A moment bootstrap for the Hubbard model on the plaquette ladder at n = 1

Spin-½ electrons move on an infinite one-dimensional lattice with sites A, B, C and D in each cell. Each cell's bonds, with the far end's cell offset in brackets, are of three types:
  α (in plaquettes): A–B, C–D, with t = 1
  β (in plaquettes): A–C, B–D, with t = 1
  γ (between plaquettes): B–A(1), D–C(1), with t = 0.3
Each site has three bonds.

  H = −Σ_bonds t T_ij + Σ_sites (U/2) q_i²,

with T_ij = Σ_σ (c†_iσ c_jσ + h.c.) and q_i = n_i − 1. Here U = 5. There is n = 1 electron per site, and e is the ground-state energy per site. Which families of operators raise the lower bound on e most?

Bounds on e are rounded outwards (lower ones down, upper ones up). Gaps and percentages come from the rounded bounds.

For any operators O_a, the matrix ⟨O_a† O_b⟩ is positive semidefinite. The expectation values (moments) of a ground state averaged over the symmetries of H, particle–hole included, obey this. So the least energy of all symmetric moments that do, and that have the given density, is a lower bound, which a sum of squares certifies. Sites are named by position, so B1 is site B of cell 1. The equation of motion
  [c↑(A1), H] = −0.3 c↑(B0) + 5(n↓(A1) − ½) c↑(A1) − [c↑(B1) + c↑(C1)]
suggests which O to try.

Positive density matrices on single bonds, kept throughout, give e ≥ −1.36773. At that optimum the amplitudes g = ⟨c†_i↑ c_j↑⟩ around a site have Σg² = 3 × 0.4393² ≈ 0.579, above Pauli's limit ⟨n↑⟩(1 − ⟨n↑⟩) = 0.500 × 0.500 ≈ 0.250. Operators are taken from windows: those of radius 0 to 2, counted in bonds, around the sites A0 B0 C0 hold 3, 7 and 11 sites. Taking as O every c_i and c†_i in the largest window gives −0.95287. That optimum has Σg² = 2 × 0.2454² + 0.2201² ≈ 0.169. The site is empty, spin up, spin down or doubly occupied with probabilities 0.032, 0.468, 0.468 and 0.032, for which Cauchy–Schwarz allows 0.468(√0.032 + √0.032)² ≈ 0.060, so no state has these moments. Adding b_iσ = (2n_i,−σ − 1)c_iσ gives −0.57421. With windows of radius 0, 1 and 2 this bound is −0.87157, −0.57709 and −0.57421.

Upper bounds come from trial states. Uncorrelated sites, filled at random so as to minimize just the on-site terms, have energy 0. A Hartree–Fock state (local spins up to 0.43, hardly any net spin) gives e ≤ −0.38363. Matrix-product states of bond dimension 16, 40 and 100 give e ≤ −0.46829, −0.46952 and −0.46954. A gap is the distance from a lower bound to −0.46954, relative to the energy 0.46954 gained over the uncorrelated sites.

Each round now tries every remaining family and keeps the best. One-site operators fill the window of radius 2, and the others that of radius 1, which has 8 bonds. Here a pair i, j is a bond; a triple i, j, k is any three connected sites; l is two bonds from i; S is the spin. Adjoints and all spin components are included. The 3-site ρ is the density matrix of the sites A0 B0 C0, B0 D0 A1 and A0 B0 A1. A ground state also has ⟨[H, O]⟩ = 0, which is tried for number-conserving O of low degree whose equation needs no new moments. Trials above a size limit were skipped. Each entry is the rise of the rounded lower bound, in percent of the distance 0.10467 from −0.57421 to the upper bound, and 0 stands for anything under 0.05.
family | new moments at first | round 1 | round 2 | round 3 | round 4 | round 5 | round 6
{n_i, n_i², S_i, c†_i c_j} | 104 | 0 | 0 | 0 | 0.2 | 0 | 0
{c_i c_i, c_i c_j} | 40 | 0 | 0 | 0 | 0.1 | 0 | 0
q_i c_j | 60 | 8.4 | 0.6 | 0.2 | 1.1 | kept | kept
S_i c_j | 76 | 81.0 | kept | kept | kept | kept | kept
c†_i c_j c_j | 57 | 4.4 | 0.4 | 0.3 | 0.5 | 0.5 | not tried
S_i S_j | 33 | 0 | 0 | 0 | 0 | 0 | 0
{c†_i b_j, b†_i b_j} | 188 | 0 | 0 | 0 | 0 | 0 | not tried
S_i b_j | 76 | 30.2 | 7.4 | kept | kept | kept | kept
q_i b_j | 60 | 10.7 | 0.2 | 0.3 | 0.5 | 0.7 | kept
c†_i c_j c_k | 509 | 18.6 | 6.7 | 3.4 | kept | kept | kept
c†_i c_l | 63 | 0 | 0 | 0 | 0 | 0 | 0
3-site ρ | 114 | 38.5 | 3.5 | 0.9 | 0.8 | 0.4 | 0
⟨[H, O]⟩ = 0 | 0 | 0 | 0.1 | 0 | 0.5 | 0.5 | 0.3
Once c†_i c_j c_k is in, the gain from q_i c_j grows from 0.2% to 1.1%. Once c†_i c_j c_k is in, the gain from ⟨[H, O]⟩ = 0 grows from 0% to 0.5%. Most of what 3-site ρ offered in round 1 is also supplied by S_i c_j. Most of what S_i b_j offered in round 1 is also supplied by S_i c_j.

In the ladder each row adds to those above it. The last columns are some uncertified means at one optimum. Sums and limits use their unrounded values.
added | moments | largest matrix | seconds for this solve alone | lower bound | gap | q_i² | T_ij on α | T_ij on β | T_ij on γ | S_i·S_j on γ | Σg² | its Cauchy–Schwarz limit
bonds only | 19 | 4 | <0.1 | −1.36773 | 191% | 0.261 | 1.757 | 1.757 | 1.757 | −0.554 | 0.579 | 0.193
c_i | 24 | 11 | <0.1 | −0.95287 | 103% | 0.064 | 0.982 | 0.982 | 0.880 | −0.661 | 0.169 | 0.060
b_i | 38 | 22 | <0.1 | −0.57421 | 22% | 0.122 | 0.847 | 0.830 | 0.266 | −0.288 | 0.092 | 0.107
S_i c_j | 114 | 38 | <0.1 | −0.48941 | 4.2% | 0.130 | 0.771 | 0.757 | 0.331 | −0.218 | 0.080 | 0.113
S_i b_j | 232 | 54 | 0.1 | −0.48166 | 2.6% | 0.127 | 0.783 | 0.739 | 0.263 | −0.149 | 0.077 | 0.111
c†_i c_j c_k | 1068 | 126 | 1 | −0.47815 | 1.8% | 0.125 | 0.776 | 0.731 | 0.241 | −0.125 | 0.075 | 0.109
q_i c_j | 1236 | 142 | 2 | −0.47702 | 1.6% | 0.124 | 0.775 | 0.728 | 0.229 | −0.119 | 0.074 | 0.108
q_i b_j | 1449 | 158 | 2 | −0.47630 | 1.4% | 0.123 | 0.777 | 0.726 | 0.223 | −0.114 | 0.074 | 0.108
⟨[H, O]⟩ = 0 | 1449 | 158 | 2 | −0.47595 | 1.4% | 0.123 | 0.777 | 0.727 | 0.216 | −0.113 | 0.074 | 0.108
all the others at once | 2172 | 174 | 6 | −0.47512 | 1.2% | 0.123 | 0.778 | 0.726 | 0.209 | −0.104 | 0.074 | 0.108
A spin with three neighbours has Σ_j S_i·S_j ≥ −1.25. In the row 'b_i', a site holds a spin with probability 0.878, which allows −1.098, yet the sum is −1.342. The later rows respect this to 0.01.

From the bound −0.47595 after round 6, leaving out c_i costs 0.00843; S_i c_j costs 0.00632; b_i costs 0.00597; c†_i c_j c_k costs 0.00482; S_i b_j costs 0.00208; q_i c_j costs 0.00118; q_i b_j costs 0.00058; ⟨[H, O]⟩ = 0 costs 0.00035.

The gap 0.00558 of the best bound splits among the terms of H by the difference of their uncertified means:
term | coefficient per site | mean in the bound | in the best trial state | part of the gap
q_i² | 2.5 | 0.12341 | 0.11916 | −0.01063
T_ij on α bonds | −0.5 | 0.77812 | 0.76341 | 0.00736
T_ij on β bonds | −0.5 | 0.72635 | 0.73520 | −0.00443
T_ij on γ bonds | −0.15 | 0.20934 | 0.12096 | 0.01326
These approximate parts add up to 0.00556.

Result: −0.47512 ≤ e ≤ −0.46954, a gap of 1.2%. The best mean-field energy found, −0.38363, is too high by 0.08591 to 0.09149.